Ising model on the bcc lattice, with J₁, J₂, J₃, J₅ and J₆

The infinite bcc lattice consists of the integer points (x, y, z) with all three coordinates even or all odd, with metric R² = x² + y² + z². Each site has a spin σ = ±1, and H = Σ J σᵢσⱼ, counting each pair once, with couplings labelled by symmetry class.

class | R² | example | pairs per site
1 | 3 | (0,0,0) to (1,1,1) | 4
2 | 4 | (0,0,0) to (2,0,0) | 3
3 | 8 | (0,0,0) to (2,2,0) | 6
5 | 12 | (0,0,0) to (2,2,2) | 4
6 | 16 | (0,0,0) to (4,0,0) | 3

Bound the ground-state energy per site, E₀, for (J₁, J₂, J₃, J₅, J₆) = (6, −2, 1, 2, 1), (1, 1, 1, 1, −1), (5, 4, 2, −1, −1) and (−20, 5, 7, 1, −3).

With spatial averages C = ⟨σᵢσⱼ⟩, the energy per site is E = 4J₁C₁ + 3J₂C₂ + 6J₃C₃ + 4J₅C₅ + 3J₆C₆. An inequality that holds in every state of a small cluster can be averaged over all the cluster's symmetry images. That makes it a linear constraint on these moments in any configuration, periodic or not. Below, a, b, c, … are the values on a cluster's sites, in order, and brackets give the classes of their pairs. Each step adds a constraint that the last optimum violates, and minimizes E again. The steps were picked from a wider search, with the final certificate known.

For (6, −2, 1, 2, 1), E = 24C₁ − 6C₂ + 6C₃ + 8C₅ + 3C₆. Term by term, E ≥ −47 at the moments (C₁, C₂, C₃, C₅, C₆) = (−1, 1, −1, −1, −1).
On the straight row a (0,0,0), b (1,1,1), c (2,2,2) [ab, bc in class 1; ac in 5], ⟨(a+b+c)²⟩ = 3 + 4C₁ + 2C₅ ≥ 1, as the sum is odd, so L₁ = 1 + 2C₁ + C₅ ≥ 0. It was −2 at the last optimum; now linear programming gives E ≥ −31 at (−1, 1, −1, 1, −1).
On the triangle a (0,0,0), b (2,2,0), c (1,1,1) [ac, bc in 1; ab in 3], (a+b+c)² ≥ 1 gives L₂ = 1 + 2C₁ + C₃ ≥ 0. It was −2; now E ≥ −23 at (0, 1, −1, −1, −1).
On (−2,0,0), (0,0,0), (2,0,0) [ab, bc in 2; ac in 6], (a−b+c)² ≥ 1 gives L₃ = 1 − 2C₂ + C₆ ≥ 0. It was −2; now E ≥ −17 at (0, 1, −1, −1, 1).
On (2,0,0), (0,2,0), (0,0,2) [all pairs in class 3], (a+b+c)² ≥ 1 gives L₄ = 1 + 3C₃ ≥ 0. It was −2; now E ≥ −47/3 at (−1/3, 1, −1/3, −1/3, 1).
On the centred square a (0,−2,0), b (−2,0,0), c (0,0,0), d (2,0,0), e (0,2,0) [ac, bc, cd, ce in 2; ab, ad, be, de in 3; ae, bd in 6], ⟨(a+b−c+d+e)²⟩ = 5 − 8C₂ + 8C₃ + 4C₆ ≥ 1, so L₅ = 1 − 2C₂ + 2C₃ + C₆ ≥ 0. It was −2/3; now E ≥ −15 at (−1/2, 1, 0, 0, 1).
The certificate is E + 15 = 8L₁ + 4L₂ + 2L₃ + L₅, in which no term is negative. From above, a search of periodic cells suggests σ = −1 only where 3x − z ≡ 0, 2 mod 8 (4-site cell). Per cell 12 of 16, 4 of 12, 12 of 24, 8 of 16 and 8 of 12 pairs are antiparallel, and the moments are (−1/2, 1/3, 0, 0, −1/3), so E₀ = −15.
Relative to the ordering energy (a uniformly random configuration’s energy minus this one’s), 15, the gap went 213%, 107%, 53%, 13%, 4.4%, 0, and dropping one constraint reopens it to 93% (L₁), 27% (L₂), 27% (L₃) or 4.4% (L₅). The simpler choice of σ = −1 only where x ≡ 0 mod 2 (2-site cell, B2 order) has moments (−1, 1, 1, 1, 1), so the certificate's nonzero term is L₅ = 2, and it lies 2 above the lower bound.

For (1, 1, 1, 1, −1), E = 4C₁ + 3C₂ + 6C₃ + 4C₅ − 3C₆. With L₁ to L₅, E ≥ −12 at (0, −1, −1/3, −1, 1).
On (0,0,0), (2,2,0), (0,0,2) [ac in 2; ab in 3; bc in 5], (a+b+c)² ≥ 1 gives L₆ = 1 + C₂ + C₃ + C₅ ≥ 0. It was −4/3; now E ≥ −26/3 at (−1/3, −1/3, −1/3, −1/3, 1).
On a (0,0,0), b (2,2,0), c (1,1,1), d (0,0,2), e (2,2,2) [ac, bc, cd, ce in 1; ad, be in 2; ab, de in 3; ae, bd in 5], ⟨(a+b+c+d+e)²⟩ = 5 + 8C₁ + 4C₂ + 4C₃ + 4C₅ ≥ 1, so L₇ = 1 + 2C₁ + C₂ + C₃ + C₅ ≥ 0. It was −2/3; now E ≥ −8 at (0, 1/3, −1/3, −1, 1).
The certificate is E + 8 = L₄ + L₆ + 2L₇ + (1 + C₅) + 3(1 − C₆). Take σ = −1 only where z ≡ 0, 1 mod 4 (4-site cell, B11 order). Per cell 8 of 16, 4 of 12, 16 of 24, 16 of 16 and 0 of 12 pairs are antiparallel, which matches the optimum, so E₀ = −8.
Relative to the ordering energy, 8, the gap went 50%, 8.3%, 0, and dropping one constraint reopens it to 13% (L₄), 17% (L₆) or 8.3% (L₇). For general couplings the multipliers are 2J₃ − J₂ on L₄, 3J₂ − 2J₁ on L₆, 2J₁ on L₇, 4J₅ − 3J₂ on (1 + C₅) and −3J₆ on (1 − C₆). Varying J₆ alone, the proof holds for J₆ ≤ 0.

For (5, 4, 2, −1, −1), E = 20C₁ + 12C₂ + 12C₃ − 4C₅ − 3C₆. With L₁ to L₇, E ≥ −89/3 at (−1/3, −1, −1/3, 1, 1).
On (0,0,0), (2,0,0), (0,2,0) [ab, ac in 2; bc in 3], (a+b+c)² ≥ 1 gives L₈ = 1 + 2C₂ + C₃ ≥ 0. It was −4/3; now E ≥ −27 at (−1, −1, 1, 1, 1).
On (0,0,0), (2,0,0), (1,1,1) [ac, bc in 1; ab in 2], (a+b+c)² ≥ 1 gives L₉ = 1 + 2C₁ + C₂ ≥ 0. It was −2; now E ≥ −65/3 at (−1/3, −1/3, −1/3, 1, 1).
On a (0,0,0), b (2,0,0), c (0,2,0), d (2,2,0), e (1,1,1) [ae, be, ce, de in 1; ab, ac, bd, cd in 2; ad, bc in 3], ⟨(a+b+c+d+e)²⟩ = 5 + 8C₁ + 8C₂ + 4C₃ ≥ 1, so L₁₀ = 1 + 2C₁ + 2C₂ + C₃ ≥ 0. It was −2/3; now E ≥ −53/3 at (−1/3, 0, −1/3, 1, 1).
On the sites of L₆, (a+b−c)² ≥ 1 gives L₁₁ = 1 − C₂ + C₃ − C₅ ≥ 0. It was −1/3; now E ≥ −17 at (−1/2, 0, 0, 1, 1).
On a (1,1,−1), b (0,0,0), c (2,0,0), d (0,2,0), e (1,1,1) [ab, ac, ad, be, ce, de in 1; ae, bc, bd in 2; cd in 3], ⟨(a+b+c+d+e)²⟩ = 5 + 12C₁ + 6C₂ + 2C₃ ≥ 1, so L₁₂ = 2 + 6C₁ + 3C₂ + C₃ ≥ 0. It was −1; now E ≥ −143/9 at (−2/9, −1/9, −1/3, 7/9, 1).
On the centred tetrahedron a (0,0,0), b (2,2,0), c (1,1,1), d (2,0,2), e (0,2,2) [ac, bc, cd, ce in 1; ab, ad, ae, bd, be, de in 3], ⟨(a+b+c+d+e)²⟩ = 5 + 8C₁ + 12C₃ ≥ 1, so L₁₃ = 1 + 2C₁ + 3C₃ ≥ 0. It was −4/9; now E ≥ −79/5 at (−1/5, −1/5, −1/5, 1, 1).
On a (0,0,0), b (2,0,0), c (0,2,0), d (2,2,0), e (1,−1,1), f (−1,1,1), g (1,1,1), k (0,0,2) [ae, af, ag, be, bg, cf, cg, dg, ek, fk, gk in 1; ab, ac, ak, bd, cd, eg, fg in 2; ad, bc, bk, ck, ef in 3; bf, ce, de, df in a further class 4, with R² = 11; dk in 5], ⟨(a+b+c−d+e+f+g+2k)²⟩ = 11 + 24C₁ + 8C₂ + 10C₃ − 4C₅ ≥ 1, so L₁₄ = 5 + 12C₁ + 4C₂ + 5C₃ − 2C₅ ≥ 0. It was −6/5; now E ≥ −15 at (0, −1/3, −1/3, 1, 1).
The certificate is E + 15 = (14/3)L₁₀ + (4/3)L₁₃ + (2/3)L₁₄ + (8/3)(1 − C₅) + 3(1 − C₆). Take σ = −1 only where x − z ≡ 0 mod 4 (2-site cell). Per cell 4 of 8, 4 of 6, 8 of 12, 0 of 8 and 0 of 6 pairs are antiparallel, which matches the optimum, so E₀ = −15.
Relative to the ordering energy, 15, the gap went 98%, 80%, 44%, 18%, 13%, 5.9%, 5.3%, 0, and dropping one constraint reopens it to 5.3% (L₁₄). Dropping just L₁₀ or L₁₃ costs nothing. For general couplings the multipliers are (13J₂ + 8J₃ − 8J₁)/6 on L₁₀, (16J₃ − 4J₁ − J₂)/6 on L₁₃, (2J₁ − J₂ − 2J₃)/3 on L₁₄, (2J₂ + 4J₃ − 4J₁ − 12J₅)/3 on (1 − C₅) and −3J₆ on (1 − C₆). Varying J₆ alone, the proof holds for J₆ ≤ 0.

For (−20, 5, 7, 1, −3), E = −80C₁ + 15C₂ + 42C₃ + 4C₅ − 9C₆. With L₁ to L₁₄, E ≥ −328/3 at (1, −1/3, −1/3, −1/3, 1).
On the sites of L₂, (a+b−c)² ≥ 1 gives L₁₅ = 1 − 2C₁ + C₃ ≥ 0. It was −4/3; now E ≥ −66 at (1, −1, 1, −1, 1).
On the sites of L₉, (a+b−c)² ≥ 1 gives L₁₆ = 1 − 2C₁ + C₂ ≥ 0. It was −2; now E ≥ −56 at (1/3, −1/3, −1/3, −1/3, 1).
On the sites of L₁₃, ⟨(a+b−c+d+e)²⟩ = 5 − 8C₁ + 12C₃ ≥ 1, so L₁₇ = 1 − 2C₁ + 3C₃ ≥ 0. It was −2/3; now E ≥ −53 at (1/2, 0, 0, −1, 1).
On the sites of L₁, (a−b+c)² ≥ 1 gives L₁₈ = 1 − 2C₁ + C₅ ≥ 0. It was −1; now E ≥ −49 at (1/2, 0, 0, 0, 1).
On a (1,1,−1), b (0,0,0), c (2,0,0), d (0,2,0), e (2,2,0), f (1,−1,1), g (−1,1,1), k (1,1,1), l (3,1,1), m (0,0,2), o (2,0,2), p (0,2,2), r (2,2,2), add these lines, whose means follow the arrows:
  −(ad + ae + fm + fo + gp + lr) − 2(ab + ac + bf + bg + cf + cl + kp + kr) − 3(bk + ck + dg + dk + ek + el + gm + km + ko + lo) → −52C₁
  2(ak + bc + fk) + bd + bm + ce + co + gk + kl → 12C₂
  3(dm + eo) + 2(af + bp + cr) + ag + al + be + bo + cd + cm + dr + ep + fg + fl + mr + op → 24C₃
  br + cp → 2C₅
  −6gl → −6C₆
  2(dl + eg + go + lm) − (am + ao + ap + ar + df + ef + fp + fr) → 0, in class 4
Over 2¹³ states the least sum is −20, so L₁₉ = 10 − 26C₁ + 6C₂ + 12C₃ + C₅ − 3C₆ ≥ 0. It was −6; now E ≥ −34 at (1/2, 1, 0, 0, 1).
On a (0,0,0), b (2,0,0), c (0,2,0), d (1,1,1), e (0,0,2) [ad, bd, cd, de in 1; ab, ac, ae in 2; bc, be, ce in 3], ⟨(b+c+e−a−d)²⟩ = 5 − 4C₁ − 6C₂ + 6C₃ ≥ 1, so L₂₀ = 2 − 2C₁ − 3C₂ + 3C₃ ≥ 0. It was −2; now E ≥ −33 at (1/4, 1/3, −1/6, −1/2, 1).
On a (1,1,−1), b (0,0,0), c (2,0,0), d (0,2,0), e (2,2,0), f (1,−1,1), g (−1,1,1), k (1,1,1), l (3,1,1), m (1,3,1), o (0,0,2), p (2,0,2), r (0,2,2), s (2,2,2), t (1,1,3), add:
  −2(ab + ac + ad + ae + bf + bg + cf + cl + dg + dm + el + em + fo + fp + go + gr + lp + ls + mr + ms + ot + pt + rt + st) − 4(bk + ck + dk + ek + ko + kp + kr + ks) → −80C₁
  2(bc + bd + bo + ce + cp + de + dr + es + op + or + ps + rs) → 24C₂
  2(be + bp + br + cd + co + cs + do + ds + ep + er + os + pr) + af + ag + al + am + fg + fl + ft + gm + gt + lm + lt + mt → 36C₃
  2(bs + cr + dp + eo) → 8C₅
  −4(at + fm + gl) → −12C₆
Over 2¹⁵ states the least sum is −32, so L₂₁ = 8 − 20C₁ + 6C₂ + 9C₃ + 2C₅ − 3C₆ ≥ 0. It was −1/2; now E ≥ −98/3 at (1/3, 1/3, −1/9, −1/3, 5/9).
The certificate is E + 98/3 = (5/3)L₁₇ + (1/3)L₁₈ + (7/3)L₁₉ + L₂₀ + (2/3)L₂₁. Take σ = −1 only where 5x − z ≡ 0, 2, 6, 20 mod 24 (12-site cell). Per cell 16 of 48, 12 of 36, 40 of 72, 32 of 48 and 8 of 36 pairs are antiparallel, which matches the optimum, so E₀ = −98/3.
Relative to the ordering energy, 98/3, the gap went 235%, 102%, 71%, 62%, 50%, 4.1%, 1.0%, 0, and dropping one constraint reopens it to 2.6% (L₁₇), 0.68% (L₁₈), 11% (L₁₉), 4.1% (L₂₀) or 1.0% (L₂₁). As C₃ = −1/9 + (4/9)L₁₇ − (1/9)L₁₈ − (1/9)L₁₉ + (1/9)L₂₁, any configuration within ε of E₀ has −1/9 − (1/3)ε ≤ C₃ ≤ −1/9 + (4/15)ε.

The searches whose results were kept took 0.7 s, with candidate clusters and inequalities already listed.